The three lowest ¹P° levels of Be²⁺, with all forces screened at κ = 0.006

Two electrons move in continuous space around a fixed nucleus of charge 4. In atomic units,
H = p₁²/2 + p₂²/2 − 4exp(−0.006r₁)/r₁ − 4exp(−0.006r₂)/r₂ + exp(−0.006r₁₂)/r₁₂.
The ¹P° sector has L = 1, odd parity and symmetry in the positions of 1 and 2. Its continuum starts at E∞, the screened 1s energy of Be³⁺. Enclose its lowest levels E₁ ≤ E₂ ≤ E₃, relative to the binding energies Bₖ = E∞ − Eₖ, taking the bound on E₄ from a homotopy.

Bounds and the final ranges are rounded outwards (lower ends down, upper ends up), but Ritz values along the path to the nearest. Gaps, shortfalls and margins come from the printed numbers, unless stated otherwise.

The start. Dropping exp(−0.006r₁₂)/r₁₂ leaves H(0), two electrons in −4exp(−0.006r)/r. Counting nodes in interval arithmetic gives −7.97602698 ≤ E∞ ≤ −7.97602697. Every other orbital lies above −2.0, and twice that exceeds E∞, so below E∞ one electron stays in 1s. Screening raises a level by between 0 and 0.024:
orbital | Coulomb | screened ≥ | Coulomb + 0.024
2p | −2.00000 | −1.97610 | −1.97600
3p | −0.88889 | −0.86513 | −0.86489
4p | −0.50000 | −0.47642 | −0.47600
5p | −0.32000 | −0.29666 | −0.29600
6p | −0.22222 | −0.19917 | −0.19822
7p | −0.16327 | −0.14054 | −0.13927
8p | −0.12500 | −0.10263 | −0.10100
9p | −0.09877 | −0.07681 | −0.07477
10p | −0.08000 | −0.05849 | −0.05600
11p | −0.06612 | −0.04509 | −0.04212
Adding E∞, the lowest ¹P° levels of H(0) are at least −9.9522 (1s2p), −8.8412 (1s3p), −8.4525 (1s4p), −8.2727 (1s5p), −8.1752 (1s6p), −8.1166 (1s7p), −8.0787 (1s8p), −8.0529 (1s9p), −8.0346 (1s10p) and −8.0212 (1s11p).

The homotopy. H(t) = H(0) + t exp(−0.006r₁₂)/r₁₂ increases with t, so a lower bound on a level holds for all later t. Each step picks a t at which level j is still under the known bound ρ on level j + 1, and bounds level j by Temple's inequality, Eⱼ ≥ ⟨H⟩ − σ²/(ρ − ⟨H⟩), for a function of 174 terms with variance σ². It starts from H(0)'s level 7, and rounds each bound down:
t | known | ⟨H(t)⟩ | σ² | new
0.52 | E₇ ≥ −8.0787 | −8.07974 | 1.23e-6 | E₆ ≥ −8.081
1 | E₆ ≥ −8.081 | −8.08347 | 3.51e-6 | E₅ ≥ −8.0849
1 | E₅ ≥ −8.0849 | −8.13765 | 1.53e-5 | E₄ ≥ −8.138
So the index falls from 7 to 4, and that level's Ritz value at t = 1 is −8.1378.

The lowest Ritz values along the path, in the homotopy's space of 174 terms:
t | E₁ | E₂ | E₃ | E₄ | E₅
0 | −9.9521 | −8.8411 | −8.4524 | −8.2727 | −8.1752
0.25 | −9.7035 | −8.7331 | −8.3926 | −8.2351 | −8.1496
0.5 | −9.4738 | −8.6326 | −8.3370 | −8.2000 | −8.1257
0.75 | −9.2625 | −8.5397 | −8.2854 | −8.1676 | −8.1037
1 | −9.0689 | −8.4542 | −8.2380 | −8.1378 | −8.0835

Temple and Lehmann. Take the bound on E₄ as ρ = −8.138. No level lies between E₃ and ρ, so (H − E₃)(H + 8.138) ≥ 0. Any ψ with ⟨H⟩ < −8.138 and variance σ² then gives E₃ ≥ ⟨H⟩ − σ²/(−8.138 − ⟨H⟩). Temple's bound uses the third Rayleigh–Ritz function, and Lehmann's the function that maximizes the right-hand side, among
ψ = [w₂P(Ω) + w₁P(Ω − 2)] exp(−4r₁ − 0.58r₂) + w₂P(Ω − 2) exp(−6r₁ − 6r₂) + (1 ↔ 2),
where wⱼ = xⱼ + iyⱼ, and each P(n) is any polynomial of degree n in r₁, r₂, r₁₂ (absent for n < 0). The table gives the Ritz upper bound, that function's variance, the two lower bounds, and the gap from Lehmann to Ritz.
Ω | terms | Ritz | σ² | Temple | Lehmann | gap/B₃ | seconds
1 | 4 | −0.44 | 22.1 | – | – | – | 0.02
2 | 12 | −8.214 | 0.0126 | −8.38 | −8.268 | 0.21 | 0.08
3 | 28 | −8.233 | 0.0154 | −8.40 | −8.244 | 0.042 | 0.2
4 | 55 | −8.2375 | 0.00603 | −8.299 | −8.2398 | 0.0088 | 0.3
5 | 96 | −8.23798 | 0.00160 | −8.254 | −8.23844 | 0.0018 | 0.9
6 | 154 | −8.23802 | 3.884e-4 | −8.2420 | −8.23829 | 0.0010 | 3
Up to Ω = 1 the Ritz value exceeds −8.138, so no lower bound is given. Interval arithmetic certifies −8.23829 ≤ E₃ ≤ −8.23802, and the upper bound gives the scale B₃ ≈ 0.2620.

A certificate of 10 terms:
ψ = (1 − 1.85r₂ − 0.0172r₁₂ + 0.777r₂² + 0.00856r₂r₁₂ − 0.0822r₂³ − 0.000901r₂²r₁₂) w₂ exp(−4r₁ − 0.58r₂) + (−4.87r₂ − 3.79r₁ + 0.86r₁₂) w₂ exp(−6r₁ − 6r₂) + (1 ↔ 2)
has ⟨H⟩ ≈ −8.18195 and σ² ≈ 0.00271. Subtracting 0.00271/0.04395 gives E₃ ≥ −8.2437, which is 0.022 B₃ short of the upper bound. Refitting without each term in turn, with unrounded coefficients, multiplies the shortfall by 1.1, 1.4, 1.0, 2.1, 1.0, 3.6, 1.0, 1.1, 1.2, 1.0.

What mattered for E₃. With the space at Ω = 5 restricted in one way at a time, the unrounded bounds lie this far from the unrounded Ritz value at Ω = 6, in units of B₃:
restriction | terms | Ritz above | Lehmann below
full space | 96 | 1.4e-4 | 0.0016
without exp(−6r₁ − 6r₂) | 76 | 7.7e-4 | 0.0019
no r₁₂ in P | 41 | 0.0021 | 0.0022
even powers of r₁₂ in P | 60 | 7.4e-4 | 0.0018
P linear in r₁₂ | 68 | 1.9e-4 | 0.0017
P quadratic in r₁₂ | 84 | 1.5e-4 | 0.0016
only the factor w₂ | 76 | 1.9e-4 | 0.0016

Level 2. The lower bound on E₃, rounded down, now serves as ρ = −8.239, with
ψ = [w₂P(Ω) + w₁P(Ω − 2)] exp(−4r₁ − 1.3r₂) + w₂P(Ω − 2) exp(−6r₁ − 6r₂) + (1 ↔ 2).
Ω | terms | Ritz | σ² | Temple | Lehmann | gap/B₂ | seconds
1 | 4 | −8.35 | 0.291 | −11.0 | −9.12 | 1.6 | 0.03
2 | 12 | −8.44 | 0.0439 | −8.66 | −8.56 | 0.25 | 0.1
3 | 28 | −8.453 | 0.0105 | −8.503 | −8.474 | 0.044 | 0.2
4 | 55 | −8.45419 | 0.001144 | −8.4596 | −8.4571 | 0.0061 | 0.4
5 | 96 | −8.454218 | 1.63e-4 | −8.45498 | −8.45458 | 7.6e-4 | 1
6 | 154 | −8.4542209 | 1.47e-5 | −8.454290 | −8.454254 | 6.9e-5 | 4
So −8.454254 ≤ E₂ ≤ −8.4542209, and the upper bound gives the scale B₂ ≈ 0.4782.

A certificate of 9 terms:
ψ = (1 − 0.3r₂ + 0.19r₁₂ − 0.052r₁r₂ + 0.054r₁r₁₂ − 0.073r₁₂² − 0.069r₂³ + 0.011r₂r₁₂²) w₂ exp(−4r₁ − 1.3r₂) + (0.63r₁₂) w₂ exp(−6r₁ − 6r₂) + (1 ↔ 2)
has ⟨H⟩ ≈ −8.4532 and σ² ≈ 0.00941. Subtracting 0.00941/0.2142 gives E₂ ≥ −8.498, which is 0.092 B₂ short of the upper bound. Refitted without each term in turn, the shortfall grows by factors of 4.3, 1.5, 1.9, 1.1, 1.1, 1.6, 15, 1.3, 1.2.

Where the slack in E₂ is. By quadrature, each range of the larger distance holds these shares of the Ritz function's probability and variance:
max(r₁, r₂) | probability at Ω = 5 | σ² at Ω = 2 | σ² at Ω = 5
below 0.1 | < 0.1% | 1.9% | 3.6%
0.1 to 0.7 | 1.7% | 66.9% | 51.0%
0.7 to 4 | 41.4% | 26.4% | 38.3%
4 to 10 | 56.8% | 4.8% | 6.8%
above 10 | 0.1% | < 0.1% | 0.3%

Level 1. The lower bound on E₂, rounded down, now serves as ρ = −8.455, with
ψ = [w₂P(Ω) + w₁P(Ω − 2)] exp(−4r₁ − 2.5r₂) + w₂P(Ω − 2) exp(−6r₁ − 6r₂) + (1 ↔ 2).
Ω | terms | Ritz | σ² | Temple | Lehmann | gap/B₁ | seconds
0 | 1 | −8.525 | 2.66 | −47 | −47 | 35 | 0.01
1 | 4 | −8.987 | 0.462 | −9.86 | −9.44 | 0.41 | 0.02
2 | 12 | −9.059 | 0.1154 | −9.26 | −9.085 | 0.024 | 0.08
3 | 28 | −9.0680 | 0.0177 | −9.097 | −9.0706 | 0.0024 | 0.2
4 | 55 | −9.06883 | 0.00167 | −9.0716 | −9.06907 | 2.2e-4 | 0.3
5 | 96 | −9.068885 | 1.36e-4 | −9.06911 | −9.068910 | 2.3e-5 | 0.8
6 | 154 | −9.0688888 | 8.97e-6 | −9.068904 | −9.0688912 | 2.2e-6 | 2
At Ω = 2, by the unrounded values, Lehmann gives up about 0.010 in ⟨H⟩ to cut σ² from 0.1154 to 0.0206. So −9.0688912 ≤ E₁ ≤ −9.0688888, and the upper bound gives the scale B₁ ≈ 1.093.

A certificate of 8 terms:
ψ = (1 + 1.1r₂ + 0.49r₁₂ − 0.35r₁r₂ + 0.34r₁r₁₂ − 0.21r₁₂² + 0.61r₂³ + 0.043r₁₂³) w₂ exp(−4r₁ − 2.5r₂) + (1 ↔ 2)
has ⟨H⟩ ≈ −9.0662 and σ² ≈ 0.0101. Subtracting 0.0101/0.6112 gives E₁ ≥ −9.083, which is 0.013 B₁ short of the upper bound. Refitted without each term in turn, the shortfall grows by factors of 26, 9.6, 4.2, 2.2, 2.2, 1.7, 19, 1.2.

Uncertified moments of three trial functions for E₁, where a cusp is the mean logarithmic slope of ψ at contact:
function | Ritz, Ω = 2 | Lehmann, Ω = 2 | Ritz, Ω = 6
⟨r₁⟩ = ⟨r₂⟩ | 0.9871 | 0.9318 | 1.034
⟨r₁₂⟩ | 1.635 | 1.526 | 1.729
⟨1/r₁₂⟩ | 0.7718 | 0.8259 | 0.7459
cusp in r₁ (Kato's value: −4) | −4.020 | −3.999 | −4.000

What the starting level buys:
start at t = 0 | steps in t | E₄ ≥ | margin over E₃'s upper bound, in B₃
E₄ ≥ −8.2727 | none | −8.2727 | too low
E₅ ≥ −8.1752 | 0.675 | −8.1796 | 0.22
E₆ ≥ −8.1166 | 0.585, 1 | −8.1382 | 0.38
E₇ ≥ −8.0787 | 0.52, 1, 1 | −8.138 | 0.38
E₈ ≥ −8.0529 | 0.47, 0.905, 1, 1 | −8.138 | 0.38
E₉ ≥ −8.0346 | 0.43, 0.825, 1, 1, 1 | −8.138 | 0.38
E₁₀ ≥ −8.0212 | 0.395, 0.76, 1, 1, 1, 1 | −8.138 | 0.38

What follows. One unit of energy is about 27.211 eV, and the approximate values come from the lower ends. The last 2 columns show how far each lower bound falls short of the best upper one, divided by that level's scale.
k | Bₖ | ≈ Bₖ in eV | H(0) | Lehmann
1 | 1.0928618 to 1.0928643 | 29.7 | 0.81 | 2.2e-6
2 | 0.4781939 to 0.4782271 | 13.0 | 0.81 | 6.9e-5
3 | 0.26199 to 0.26227 | 7.13 | 0.82 | 0.0010
The fourth ¹P° level is bound by at most 0.17.